Free energy of a mixed-spin Heisenberg cluster of six sites

Quantum spins a, b, c, d, f of size 1 and e of size 2 have H = ΣJ S·S′ = a·e + a·f + b·c + b·e + c·e + d·e. With ħ and Boltzmann's constant 1, bound F = −T ln Z at T = 2.

Bounds are rounded outwards (lower ones down, upper ones up), and the gaps between them come from the printed numbers.

There are 3⁵ × 5 = 1215 states. With X = S(S + 1) = 2 and 6, the means mₙ of Hⁿ over them are m₁ = 0, m₂ = ΣJ²XX′/3 = (4×2×6 + 2×2²)/3 = 56/3 and, with one triangle, bce, m₃ = (2/3)ΣΠ(JX) − ΣJ³XX′/6 = (2/3)(24) − 56/6 = 20/3. Exact integer traces give the next ones as 880, 6316/9, 519872/9, 574028/9.

Adding angular momenta, a·(e + f) ≥ −4, (b·c + b·e + c·e) ≥ −5 and d·e ≥ −3, so H ≥ −12. Parallel spins give the ceiling 10.

Z/1215 is the mean over the spectrum of φ(x) = exp(−(1/2)x), whose derivatives alternate in sign. A Gauss, Radau or Lobatto rule replaces the spectrum by a few weighted nodes with the same first K moments. It fixes none, one or both of those two ends as nodes, and the others are the roots of an orthogonal polynomial. By Hermite's remainder it overestimates Z if it has a node at −12, and otherwise underestimates it.
K = 2: Radau gives (7/61) φ(−12) + (54/61) φ(14/9) ≈ 46.30 + 0.41, so F ≥ −21.893.
   Radau gives (75/89) φ(−28/15) + (14/89) φ(10) ≈ 2.143 + 0.001, so F ≤ −15.730.
K = 3: Lobatto gives 0.05630 φ(−12) + 0.8397 φ(−33/76) + 0.1040 φ(10) ≈ 22.71 + 1.04 + 0.0007, so F ≥ −20.541.
   Gauss, from the roots of 42x² − 15x − 784, gives 0.5206 φ(−4.146) + 0.4794 φ(4.503) ≈ 4.138 + 0.050, so F ≤ −17.069.
K = 4: Radau, from the roots of 1361x² − 4058x − 19849, gives 0.02471 φ(−12) + 0.6288 φ(−2.609) + 0.3465 φ(5.590) ≈ 9.97 + 2.32 + 0.02, so F ≥ −19.226.
   Radau, from the roots of 1633x² + 5370x − 19370, gives 0.34225 φ(−5.4606) + 0.6015 φ(2.172) + 0.05623 φ(10) ≈ 5.249 + 0.203 + 0.0004, so F ≤ −17.597.
K = 5: Lobatto, from the roots of 227013x² + 184174x − 2936913, gives 0.013294 φ(−12) + 0.45657 φ(−4.0253) + 0.4869 φ(3.214) + 0.04325 φ(10) ≈ 5.363 + 3.417 + 0.098 + 0.0003, so F ≥ −18.573.
   Gauss, from the roots of x³ − 0.497090x² − 46.9653x + 2.61235, gives 0.20760 φ(−6.6377) + 0.6025 φ(0.05559) + 0.1899 φ(7.079) ≈ 5.736 + 0.586 + 0.006, so F ≤ −17.894.
K = 6: Radau, from the roots of x³ − 3.695x² − 37.43x + 49.25, gives 0.007411 φ(−12) + 0.31226 φ(−5.2406) + 0.5423 φ(1.218) + 0.1380 φ(7.718) ≈ 2.990 + 4.290 + 0.295 + 0.003, so F ≥ −18.256.
   Radau, from the roots of x³ + 4.39949x² − 30.8633x − 55.4690, gives 0.129177 φ(−7.52216) + 0.5236 φ(−1.571) + 0.3163 φ(4.694) + 0.03097 φ(10) ≈ 5.5539 + 1.1485 + 0.0303 + 0.0002, so F ≤ −18.019.

Twenty traces took 0.9 s. Gaps are relative to −T ln 1215 − F, which is 3.89 at the last row's midpoint, and some odd K are skipped.
K | F ≥ | F ≤ | gap
6 | −18.256 | −18.019 | 6.1%
7 | −18.140 | −18.066 | 1.9%
8 | −18.105 | −18.083 | 0.57%
9 | −18.0933 | −18.0882 | 0.13%
10 | −18.0909 | −18.0896 | 0.033%
12 | −18.090047 | −18.089999 | 0.0012%
14 | −18.0900146 | −18.0900131 | 3.9×10⁻⁵%
For the lower bound at K = 6, the bond-by-bond floor −16 gives −18.560, and the floor −10.49 from a certified diagonalization gives −18.179.

The susceptibility has χT = tr M²e^(−H/T)/Z, with M = ΣSᶻ. The same rules bound that trace, on the spectrum weighted by M², and it is divided by the opposite bound on Z. The mean of M² over all states is ΣX/3 = 16/3, that of M²H is (2/9)ΣJXX′ = 112/9, and higher powers of H give 376/3, 1984/3, 187352/27, 3848368/81. With K = 12:
T | F ≥ | F ≤ | χT ≥ | χT ≤
8 | −57.958 | −57.957 | 3.992 | 3.993
4 | −30.589 | −30.588 | 3.072 | 3.073
2 | −18.091 | −18.089 | 2.088 | 2.090
1 | −13.15 | −13.12 | 1.35 | 1.41
1/2 | −11.78 | −11.36 | 0.36 | 2.89